Gap of an XYZ ferromagnet at its factorizing field on the centred square lattice

Spins ½ sit on the centred square lattice (each corner site has 4 axial bonds and 4 diagonal bonds; each centre site has 4 diagonal bonds). H sums a term h over the bonds: P + (3/2)Q on axial bonds and 2P + 3Q on diagonal bonds, where P projects on 2|↑↑⟩ − 3|↓↓⟩ and Q on the singlet. Bound the least nonzero level Δ in the limit of large tori.

All bounds are rounded outwards (lower ones down, upper ones up). The percentage width comes from the printed bounds.

In Pauli matrices, h = 5/8 − (63/104)XX′ − (15/104)YY′ − (1/8)ZZ′ − (5/52)(Z + Z′) on axial bonds and h = 5/4 − (63/52)XX′ − (15/52)YY′ − (1/4)ZZ′ − (5/26)(Z + Z′) on diagonal bonds. The two uniform products of |↑⟩ ± (√6/3)|↓⟩ have zero energy, and overlap by 1/5 per site.

Upper bounds. Call one ground state's spin 0 and the orthogonal spin 1. Then h on axial bonds gives 01 the energy 63/52 and 11 the energy 1/13, with amplitude −15/52 for 01 ↔ 10 and −√6/13 for 01 ↔ 11; h on diagonal bonds gives 01 the energy 63/26 and 11 the energy 2/13, with amplitude −15/26 for 01 ↔ 10 and −2√6/13 for 01 ↔ 11. Waves of a few flips become orthogonal to both ground states on large tori. One flip spread evenly over all sites costs 2 × 12/13 + 4 × 24/13 = 120/13. The normalized uniform waves of one flip on corner sites, one flip on centre sites, two on axial bonds and two on diagonal bonds have the matrix [[174/13,−30/13,−4√3/13,−4√6/13], [−30/13,126/13,0,−4√6/13], [−4√3/13,0,695/26,−15√2/13], [−4√6/13,−4√6/13,−15√2/13,493/26]], whose lowest level gives Δ ≤ 8.478. The best one-flip Bloch wave found gives Δ ≤ 8.59. Bloch waves of all configurations within 1, 2 moves of one flip (8, 50 per cell, 0.05 s) give 8.478, 8.472, and 98.8% of the best one's weight is on single flips. Allowing up to 4 moves gains nothing in the first 4 digits.

Lower bounds come from H² ≥ γH. In H², products of disjoint bonds are ≥ 0, and adjacent ones obey {h,h′} ≥ −c(h + h′), with c set by the worse parity sector of three spins:
axial then axial, on ↓↑↑, ↑↓↑, ↑↑↓, ↓↓↓: h + h′ = [[55,−39,0,−24], [−39,78,−39,0], [0,−39,55,−24], [−24,0,−24,72]]/52, {h,h′} = [[1248,−2145,2097,−1800], [−2145,3042,−2145,1872], [2097,−2145,1248,−1800], [−1800,1872,−1800,2592]]/2704, c = 0.2969 ≤ 0.297
axial then diagonal, on ↓↑↑, ↑↓↑, ↑↑↓, ↓↓↓: h + h′ = [[71,−39,0,−48], [−39,117,−78,0], [0,−78,94,−24], [−48,0,−24,108]]/52, {h,h′} = [[1248,−2145,2097,−1800], [−2145,3042,−2145,1872], [2097,−2145,1248,−1800], [−1800,1872,−1800,2592]]/1352, c = 0.4214 ≤ 0.422
diagonal then diagonal, on ↓↑↑, ↑↓↑, ↑↑↓, ↓↓↓: h + h′ = [[55,−39,0,−24], [−39,78,−39,0], [0,−39,55,−24], [−24,0,−24,72]]/26, {h,h′} = [[1248,−2145,2097,−1800], [−2145,3042,−2145,1872], [2097,−2145,1248,−1800], [−1800,1872,−1800,2592]]/676, c = 0.5937 ≤ 0.594
Also h ≤ h² ≤ (3/2)h on axial bonds and 2h ≤ h² ≤ 3h on diagonal bonds. So the weakest bonds, the axial ones, are left with γ = 1 − 6 × 0.297 − 8 × 0.422 ≈ −4.2, which proves nothing.

Knabe's argument squares the star of bonds at each site, which counts each adjacent pair once and each h² twice. The star of 8 at corner sites has gap ≥ 1.18 and the star of 4 at centre sites has gap ≥ 2.124 (a root of 676x⁴ − 16380x³ + 134705x² − 430620x + 450144). Then the weakest bonds, the diagonal ones, are left with γ = 1.18 + 2.124 − 3, and Δ ≥ 0.304.
The triangles of bonds have gap ≥ 2.604 (a root of 338x² − 2743x + 4851). Square each instead, correct the count of h², and pay c for the adjacent pairs left over. Then the weakest bonds, the diagonal ones, are left with γ = 2 × 2.604 − 3 − 4 × 0.594 − 2 × 0.422 ≈ −1.0, which proves nothing.

A semidefinite program instead splits H² − γH, sharing out its nearby products and each P and Q among clusters so that every cluster's operator is ≥ 0:
clusters added | shapes so far | unknown weights | Δ ≥ | seconds
three connected sites | 7 | 18 | 1.43 | 0.06
a site with its neighbours and all their mutual bonds | 9 | 54 | 8.397 | 7
loops of 3 and 4 sites | 10 | 58 | 8.397 | 6
all connected sets of 4 | 31 | 245 | 8.397 | 7
all connected sets of 5 | 123 | 1630 | 8.439 | 14
two loops with a common bond, up to 7 sites | 124 | 1644 | 8.442 | 17
Without the products of disjoint bonds, the last row would give 4.44.

So 8.442 ≤ Δ ≤ 8.472, a width of 0.35% of the upper bound.